How much charge puts LiHe⁴⁺'s 4fφ level at −0.5?

An electron in ℝ³ has H = −½Δ − λ(3/r_A + 2/r_B) in atomic units, with A and B fixed 2 apart. 4fφ is the lowest level with axial angular momentum 3. We enclose the coupling λ at which its energy is −0.5.

Bounds are rounded outwards (lower ones down, upper ones up), and the denominator ⟨P·WP⟩ is rounded down. Gaps come from the printed bounds.

Put ξ = (r_A+r_B)/2, η = (r_B−r_A)/2 and ψ = (x+iy)³e^(−ξ)P(ξ,η), with AB along z. Times 2r_Ar_B, the equation becomes LP = λWP, with W = 10ξ + 2η ≥ 8 and
LP = −(ξ²−1)(P_ξξ − 2P_ξ) − 8ξ(P_ξ − P) − (1−η²)(P_ηη − P) + 8ηP_η.
L is symmetric for the weight [(ξ²−1)(1−η²)]³e^(−2ξ), under which ξ and η are independent, with ⟨ξ⟩ = 591/154, ⟨ξ²⟩ = 1259/77, ⟨ξ³⟩ = 11845/154, ⟨ξ⁴⟩ = 4368/11, ⟨η²⟩ = 1/9, ⟨η⁴⟩ = 1/33, ⟨η⁶⟩ = 5/429 and ⟨η⁸⟩ = 7/1287.

λ is the lowest eigenvalue of this problem, and Temple's bound needs a floor ρ under the second. The values of 1/λ are the eigenvalues of the attraction relative to −½Δ + 0.5. For one charge Z they are Z times 1/4 (once), 1/5, 1/6, …, from hydrogen's levels at m = 3. By Weyl's inequality, the sum's second is at most A's second plus B's first. So 1/λ₂ ≤ (3)(1/5) + (2)(1/4), and ρ = 10/11 will do. Adding the two top ones already gives λ ≥ 4/5.

L acts as
L(1) = 1 + 8ξ − η²,
L(η) = 9η + 8ξη − η³,
L(ξ) = −2 − 7ξ + 10ξ² − ξη²,
L(η²) = −2 + 19η² + 8ξη² − η⁴,
so P = 40 + ξ + 9η + 3η² has LP = 32 + 313ξ + 81η + 10ξ² + 72ξη + 17η² + 23ξη² − 9η³ − 3η⁴ and WP = 400ξ + 80η + 10ξ² + 92ξη + 18η² + 30ξη² + 6η³.
Then ⟨P·LP⟩/⟨P·WP⟩ ≈ 63220.292/76919.133, the mean, is between 0.821905 and 0.821906, so λ ≤ 0.821906. The residual f = LP − 0.82WP is
32 − 15ξ + 15.4η + 1.8ξ² − 3.44ξη + 2.24η² − 1.6ξη² − 13.92η³ − 3η⁴.
Averaged over η, f² is about 1049.77 − 985.093ξ + 347.494ξ² − 54.6400ξ³ + 3.24000ξ⁴, and its exact coefficients give ⟨f²⟩ ≤ 35.0. The variance is at most ⟨f²/W⟩/⟨P·WP⟩, and W ≥ 8 puts that under 35.0/(8×76919.133) ≤ 5.69×10⁻⁵. Temple's bound, mean − variance/(ρ − mean), is λ ≥ 0.821905 − 5.69×10⁻⁵/(10/11 − 0.821906) ≥ 0.82125.

Goerisch's device recovers what W ≥ 8 wastes: for any polynomial w, ⟨f²/W⟩ ≤ 2⟨fw⟩ − ⟨Ww²⟩ + ⟨(f−Ww)²⟩/8. From 4.38 at w = 0, the best w of degrees (0,1) in ξ and η gives 3.11 (λ ≥ 0.821441), (1,2) gives 2.57 (λ ≥ 0.821521), (1,4) gives 2.51 (λ ≥ 0.821530), (2,6) gives 1.27 (λ ≥ 0.821715) and (4,8) gives 0.948 (λ ≥ 0.821763).

At w = 0, dropping any term but the 40 from 40 + ξ + 9η + 3η² leaves [0.810, 0.823] without 9η, [0.8193, 0.8222] without ξ and [0.8201, 0.8220] without 3η².

Lehmann's method maximizes Temple's bound over all P of given degrees in ξ and η, still with ρ = 10/11. The small w has the same degrees as P, and the large w, which the gap refers to, one more in ξ and two more in η. Each row raises whichever degree turns out to help more.
degrees | λ ≥ (small w) | λ ≥ (large w) | λ ≤ | gap/λ | time
(0,0) | 0.8082 | 0.8191 | 0.8232 | 0.50% | 2 ms
(0,1) | 0.8183 | 0.8209 | 0.8222 | 0.16% | 3 ms
(1,1) | 0.82056 | 0.82155 | 0.82195 | 0.049% | 6 ms
(1,2) | 0.82158 | 0.82176 | 0.82191 | 0.018% | 10 ms
(2,2) | 0.821820 | 0.821860 | 0.821890 | 0.0037% | 20 ms
(3,2) | 0.8218617 | 0.8218783 | 0.8218877 | 0.0011% | 40 ms
(4,2) | 0.8218706 | 0.8218825 | 0.8218875 | 0.00061% | 60 ms
(4,3) | 0.8218836 | 0.8218853 | 0.8218871 | 0.00022% | 0.1 s
(5,3) | 0.82188589 | 0.82188648 | 0.82188705 | 6.9×10⁻⁵% | 0.2 s

By scaling, charges 3 and 2 at the distance 2λ have the energy (−0.5)/λ². By the virial theorem, distance times energy falls as they part, so LiHe⁴⁺ at 2 has 4fφ below (−0.5)/0.821888 ≤ −0.6083.